Barta's bound for the XY model on an 11-site fragment of the kagome lattice

For 11 spins 1/2, H = Σ (−SᵢˣSⱼˣ − SᵢʸSⱼʸ) over 14 bonds: 1–2, 1–3, 2–3, 3–5, 4–5, 4–6, 5–6, 6–7, 6–8, 7–8, 8–9, 9–10, 9–11, 10–11. Bound the lowest energy E with total Sᶻ = 1/2, and the step from E to the lowest energy with Sᶻ = 3/2.

Bounds are rounded outwards (lower ones down, upper ones up) unless marked “about”, and the stars' minima are rounded down. Errors and the step's range come from the printed bounds.

Every exchange element is −1/2, though the graph has odd loops, so E ≥ min Hψ/ψ for any ψ > 0 on the 462 configurations with 5 spins down. If a counts antiparallel bonds, ψ = 1 has Hψ/ψ = −0.5a. As a is at most 10 and averages 14×2×5×6/(11×10) = 84/11, −5 ≤ E ≤ −3.818.

Take ψ = tᵃ with t = 1.18. Exchanging an antiparallel bond's spins adds −½t^(the change in a) to the diagonal energy. The worst configuration at each a:
a | configurations | down spins of the worst | Hψ/ψ
10 | 61 | {1,5,6,8,10} | −½(6 + 4t⁻¹) ≥ −4.695
9 | 112 | {1,3,4,8,9} | −½(4t + 3 + 2t⁻¹) ≥ −4.708
8 | 98 | {1,2,4,8,9} | −½(7t + 1) ≥ −4.630
7 | 74 | {1,3,7,8,9} | −½(t³ + 2t² + 2t + 1 + t⁻¹) ≥ −4.318
6 | 56 | {1,2,7,8,9} | −½(t³ + t² + 4t) ≥ −3.878
5 | 36 | {1,2,6,7,8} | −½(t⁴ + t³ + t² + 2t) ≥ −3.668
4 | 20 | {1,2,3,7,8} | −½(t⁴ + 2t² + t) ≥ −2.952
3 | 2 | {1,2,3,10,11} | −½(t⁴ + 2t) ≥ −2.150
2 | 3 | {4…8} | −½(2t⁴) ≥ −1.939
So E ≥ −4.708. Raising t worsens the row a = 9, and lowering it a = 10. Numerically, those values of a hold 42% and 32% of the true state's weight.

For comparison, a star of d bonds with Sᶻ = m has its lowest level at −Δ/4 − ½√((d+1)²/4 + (Δ² − 1)m²) if |m| ≤ (d − 1)/2, where Δ = 0 is the zz coupling. Its polarized states, at Δd/4, lie higher. H is half the sum of the stars of 2, 3 and 4 bonds around every site, with the minima −½√(1.5² − 1×0.5²), −4/4 and −½√(2.5² − 1×0.5²), so E ≥ ½(−6×0.708 − 4×1 − 1.225) = −4.7365.

The eigenvector certifies −4.30628 ≤ E ≤ −4.30627. Barta's and Rayleigh's bounds, each optimized, with parameters counted after symmetry and errors relative to that upper end:
  tᵃ (1 parameter): −4.702 (9.2%) and −4.192 (2.7%)
  a factor per bond and site (10 parameters): −4.505 (4.6%) and −4.277 (0.68%)
  + pairs at distance 2 (16 parameters): −4.377 (1.6%) and −4.3009 (0.12%)
  + all pairs (20 parameters): −4.335 (0.67%) and −4.3051 (0.027%)
Rayleigh's best t is about 1.318, and at its unrounded value Barta's bound is about −5.1.

With 4 spins down, such functions give [−4.148, −4.09418]. So by them alone the step lies between −4.148 + 4.3051 = 0.1571 and −4.09418 + 4.335 = 0.24082. That sector's eigenvector certifies [−4.09487, −4.09486], and the two eigenvectors narrow the difference to [0.2114, 0.21142].